A quantum Hall bilayer at total filling 2/3 of graphene's N = 3 Landau level, with softened Coulomb repulsion

Spin-polarized electrons, half in each of two infinite planes, are confined to graphene's N = 3 Landau level, at total filling ν = 2/3, with no tunnelling. Lengths are in magnetic lengths ℓ, and energies in e²/ℓ. The Coulomb law is softened over a length 1. The pair potential is v(r) = 1/√(r² + 1), with transform v̂(k) = 2π exp(−k)/k. The level's form factor is F = 1 − (5/4)x + (1/4)x² − (1/96)x³, with x = k². Between the layers it is v_o = v(√(r² + d²)), for separations d = 0.5, 1.5 and 3. We bound ε, the least interaction energy per particle less the uniform mean field, in this projected model.

Bounds are rounded outwards: lower ones and their terms down, and upper ones (the trial states' energies) up. Gaps and percentages come from the printed numbers.

A particle has on average aₘ ≥ 0 partners of relative angular momentum m in its own layer, and bₘ ≥ 0 in the other. The guiding centres Rⱼ have three nonnegative structure factors s = ⟨|Σⱼσⱼ exp(ik·Rⱼ)|²⟩/N, averaged over angles. In s₊, σ = 1 and the mean density's peak is removed; in s₋, σ = ±1 by layer; and in sₓ, σ flips the layer. With [f] = ∫s f exp(−x/2) dx, x = k² and Laguerre's Lₘ(x),

aₘ = 2/3 − 2(−1)ᵐ + ([Lₘ]₊ + [Lₘ]₋)/2, bₘ = 2/3 + ([Lₘ]₊ − [Lₘ]₋)/2, [Lₘ]ₓ = (−1)ᵐ(2 − bₘ).

The last relation holds because swapping a pair's labels is, by the statistics, swapping its positions. Likewise aₘ = 0 for even m. With U_± = F²(v̂ ± v̂_o)/(8π), ε = ε₀ + ([U₊]₊ + [U₋]₋)/2, where ε₀ = −½∫(U₊ + U₋) exp(−x/2) dx = −0.19118, rounded down. Since s ≥ 0, any W ≤ U has [W] ≤ [U], and any Y ≥ 0 has [Y] ≥ 0. A certificate is a W whose moment the constraints bound from below. Interval arithmetic proves each inequality for all x > 0.

d = 0.5.
W₊ = 0.000591L₀ + 0.0002135L₂ + 0.0001815L₃ + 0.0003065L₄ + 0.000278L₅ + 0.0001485L₆ + 0.000039L₇ = 0.001758 − 0.0047515x + 0.0084235x²/2 − 0.0085225x³/6 + 0.005289x⁴/24 − 0.001988x⁵/120 + 0.0004215x⁶/720 − 0.000039x⁷/5040 ≤ U₊
W₋ = 0.000568L₀ + 0.0001995L₂ + 0.0001825L₃ + 0.0002835L₄ + 0.000278L₅ + 0.0001485L₆ + 0.000039L₇ = 0.001699 − 0.0046345x + 0.0082745x²/2 − 0.0084315x³/6 + 0.005266x⁴/24 − 0.001988x⁵/120 + 0.0004215x⁶/720 − 0.000039x⁷/5040 ≤ U₋
Y = 0.000001L₀ + 0.000001L₂ − 0.000001L₃ + 0.000001L₄ = 0.000002 − 0.000003x + 0.000004x²/2 − 0.000003x³/6 + 0.000001x⁴/24 ≥ 0

x | 0.5 | 1 | 1.9 | 5.3 | 5.4 | 5.6 | 7 | 11.3
U₊ | 0.06368 | 0.00002 | 0.02501 | 0.00045 | 0.00019 | 2×10⁻⁶ | 0.00998 | 0.06122
W₊ | 0.00027 | 2×10⁻⁶ | 0.00068 | 0.00009 | 0.00005 | −0.00001 | 0.00086 | 0.01397
U₋ | 0.00266 | 1×10⁻⁶ | 0.00203 | 0.00006 | 0.00003 | 3×10⁻⁷ | 0.00155 | 0.01199
W₋ | 0.00025 | −7×10⁻⁸ | 0.00067 | 0.00006 | 0.00002 | −0.00003 | 0.00087 | 0.01198
Y | 9×10⁻⁷ | 5×10⁻⁷ | 6×10⁻⁷ | 7×10⁻⁷ | 8×10⁻⁷ | 1×10⁻⁶ | 0.00001 | 0.00018

So [W₊]₊ + [W₋]₋ − [Y]ₓ = 0.002914 − 0.003516ν + 0.000024b₀ + 0.000015b₂ + 0.000364a₃ + 0.000024b₄ + 0.000556a₅ + 0.000078a₇, and ε ≥ −0.19118 + 0.00028 = −0.19090.

d = 1.5.
W₊ = 0.001707L₀ − 0.0000005L₁ + 0.000608L₂ + 0.0005275L₃ + 0.0008605L₄ + 0.000828L₅ + 0.00045L₆ + 0.0001345L₇ = 0.005115 − 0.0140215x + 0.025208x²/2 − 0.025957x³/6 + 0.016458x⁴/24 − 0.0063525x⁵/120 + 0.0013915x⁶/720 − 0.0001345x⁷/5040 ≤ U₊
W₋ = 0.001671L₀ + 0.0000005L₁ + 0.000587L₂ + 0.0005285L₃ + 0.0008305L₄ + 0.000815L₅ + 0.000451L₆ + 0.0001355L₇ = 0.005019 − 0.0138115x + 0.024916x²/2 − 0.025763x³/6 + 0.016413x⁴/24 − 0.0063665x⁵/120 + 0.0013995x⁶/720 − 0.0001355x⁷/5040 ≤ U₋
Y = 0.000002L₀ − 0.000001L₁ + 0.000002L₂ − 0.000001L₃ + 0.000001L₄ + 0.000001L₆ − 0.000001L₇ = 0.000003 − 0.000003x − 0.000001x²/2 + 0.000012x³/6 − 0.000019x⁴/24 + 0.000015x⁵/120 − 0.000006x⁶/720 + 0.000001x⁷/5040 ≥ 0

x | 0.5 | 1 | 1.3 | 2 | 4.8 | 5.5 | 7 | 11.5
U₊ | 0.05197 | 0.00001 | 0.00499 | 0.01932 | 0.00230 | 0.00002 | 0.00645 | 0.03911
W₊ | 0.00076 | 0.00001 | 0.00045 | 0.00228 | 0.00098 | 0.00001 | 0.00285 | 0.03782
U₋ | 0.01437 | 0.00001 | 0.00214 | 0.00993 | 0.00162 | 0.00002 | 0.00507 | 0.03429
W₋ | 0.00073 | 4×10⁻⁶ | 0.00045 | 0.00224 | 0.00093 | 0.00001 | 0.00284 | 0.03417
Y | 2×10⁻⁶ | 8×10⁻⁷ | 8×10⁻⁷ | 2×10⁻⁶ | 0.00001 | 0.00001 | 0.00003 | 0.00024

So [W₊]₊ + [W₋]₋ − [Y]ₓ = 0.008374 − 0.01023ν + 0.000038b₀ + 0.000023b₂ + 0.001056a₃ + 0.000031b₄ + 0.001643a₅ + 0.000013b₅ + 0.00027a₇, and ε ≥ −0.19118 + 0.00077 = −0.19041.

d = 3.
W₊ = 0.00181L₀ + 0.000635L₂ + 0.000575L₃ + 0.0009L₄ + 0.000885L₅ + 0.00049L₆ + 0.00015L₇ = 0.005445 − 0.01501x + 0.02711x²/2 − 0.028075x³/6 + 0.017925x⁴/24 − 0.006975x⁵/120 + 0.00154x⁶/720 − 0.00015x⁷/5040 ≤ U₊
W₋ = W₊ ≤ U₋

x | 0.5 | 1 | 1.8 | 4 | 5.5 | 6.2 | 11.6 | 15
U₊ | 0.04036 | 0.00001 | 0.01289 | 0.00762 | 0.00002 | 0.00119 | 0.03670 | 0.01501
W₊ | 0.00079 | 2×10⁻⁶ | 0.00187 | 0.00277 | 0.00001 | 0.00037 | 0.03662 | −0.01196
U₋ | 0.02598 | 0.00001 | 0.01154 | 0.00742 | 0.00002 | 0.00118 | 0.03665 | 0.01501

So [W₊]₊ + [W₋]₋ = 0.0089 − 0.01089ν + 0.00115a₃ + 0.00177a₅ + 0.0003a₇, and ε ≥ −0.19118 + 0.00082 = −0.19036.

Upper bounds come from Hartree–Fock states. In a coherent one every electron is in the layers' even superposition, and in a staggered one each layer has its own shifted copy of the pattern.

State | d = 0.5 | d = 1.5 | d = 3
coherent uniform occupation | −0.1250 | −0.1144 | −0.1016
coherent stripes | −0.1784 (period 6.6) | −0.1641 (period 6.7) | −0.1461 (period 6.7)
coherent triangular Wigner crystal | −0.1772 (of holes) | −0.1637 (of holes) | −0.1460 (of holes)
coherent triangular crystal of 2-particle bubbles | −0.1806 (of holes) | −0.1661 (of holes) | −0.1479 (of holes)
coherent triangular crystal of 3-particle bubbles | −0.1810 (of holes) | −0.1664 (of holes) | −0.1482 (of holes)
coherent triangular crystal of 4-particle bubbles | −0.1762 (of holes) | −0.1625 (of holes) | −0.1452 (of holes)
coherent triangular crystal of 5-particle bubbles | −0.1682 (of holes) | −0.1558 (of holes) | −0.1400 (of holes)
staggered stripes | −0.1745 (period 11.8) | −0.1722 (period 6.8) | −0.1721 (period 6.7)
staggered triangular Wigner crystal | −0.1715 | −0.1699 | −0.1691
staggered square Wigner crystal | −0.1739 | −0.1714 | −0.1701
staggered square crystal of 2-particle bubbles | −0.1756 | −0.1761 | −0.1763

Optimized lower bounds follow, first from the pair constraints up to a given m, and last with one group of them left out.

Constraints | d = 0.5 | d = 1.5 | d = 3 | Time
s ≥ 0 alone | −0.1912 | −0.1912 | −0.1912 | –
m ≤ 1 | −0.1912 | −0.1912 | −0.1912 | 0.2 s
m ≤ 3 | −0.1912 | −0.1912 | −0.1912 | 0.3 s
m ≤ 5 | −0.1911 | −0.1910 | −0.1910 | 0.3 s
m ≤ 7 | −0.1909 | −0.1904 | −0.1904 | 0.2 s
m ≤ 11 | −0.1909 | −0.1904 | −0.1903 | 0.5 s
m ≤ 15 | −0.1909 | −0.1904 | −0.1903 | 0.8 s
m ≤ 19 | −0.1909 | −0.1904 | −0.1903 | 0.8 s
m ≤ 19 without the statistics' zeros | −0.1909 | −0.1904 | −0.1903 | –
m ≤ 18 without aₘ ≥ 0 | −0.1912 | −0.1912 | −0.1912 | –
m ≤ 19 without bₘ ≥ 0 | −0.1909 | −0.1904 | −0.1903 | –
m ≤ 19 without sₓ ≥ 0 | −0.1909 | −0.1904 | −0.1903 | –

With gaps relative to the best trial energy:
At d = 0.5, −0.1909 ≤ ε ≤ −0.1810 (5.5%).
At d = 1.5, −0.1904 ≤ ε ≤ −0.1761 (8.1%).
At d = 3, −0.1903 ≤ ε ≤ −0.1763 (7.9%).

The first amplitudes at the relaxations' optima are uncertified, and 0 means under 0.0005.

m | 0 | 1 | 2 | 3 | 4 | 5 | 6 | 7
pseudopotential Vₘ in a layer | 0.350 | 0.305 | 0.283 | 0.264 | 0.248 | 0.231 | 0.214 | 0.199
d = 0.5, Vₘ across | 0.339 | 0.299 | 0.278 | 0.259 | 0.243 | 0.227 | 0.211 | 0.196
d = 0.5, aₘ | 0 | 1.68 | 0 | 0 | 0 | 0 | 0 | 0
d = 0.5, bₘ | 0 | 0.96 | 0 | 2.74 | 0 | 0 | 2.00 | 1.57
d = 1.5, Vₘ across | 0.289 | 0.264 | 0.246 | 0.231 | 0.218 | 0.205 | 0.193 | 0.183
d = 1.5, aₘ | 0 | 1.64 | 0 | 0 | 0 | 0 | 0 | 0
d = 1.5, bₘ | 0.005 | 0.95 | 0.07 | 2.70 | 0 | 0 | 2.28 | 1.08
d = 3, Vₘ across | 0.221 | 0.209 | 0.198 | 0.188 | 0.180 | 0.172 | 0.164 | 0.158
d = 3, aₘ | 0 | 1.65 | 0 | 0 | 0 | 0 | 0 | 0
d = 3, bₘ | 0 | 0.22 | 1.14 | 2.62 | 0 | 0 | 1.43 | 1.33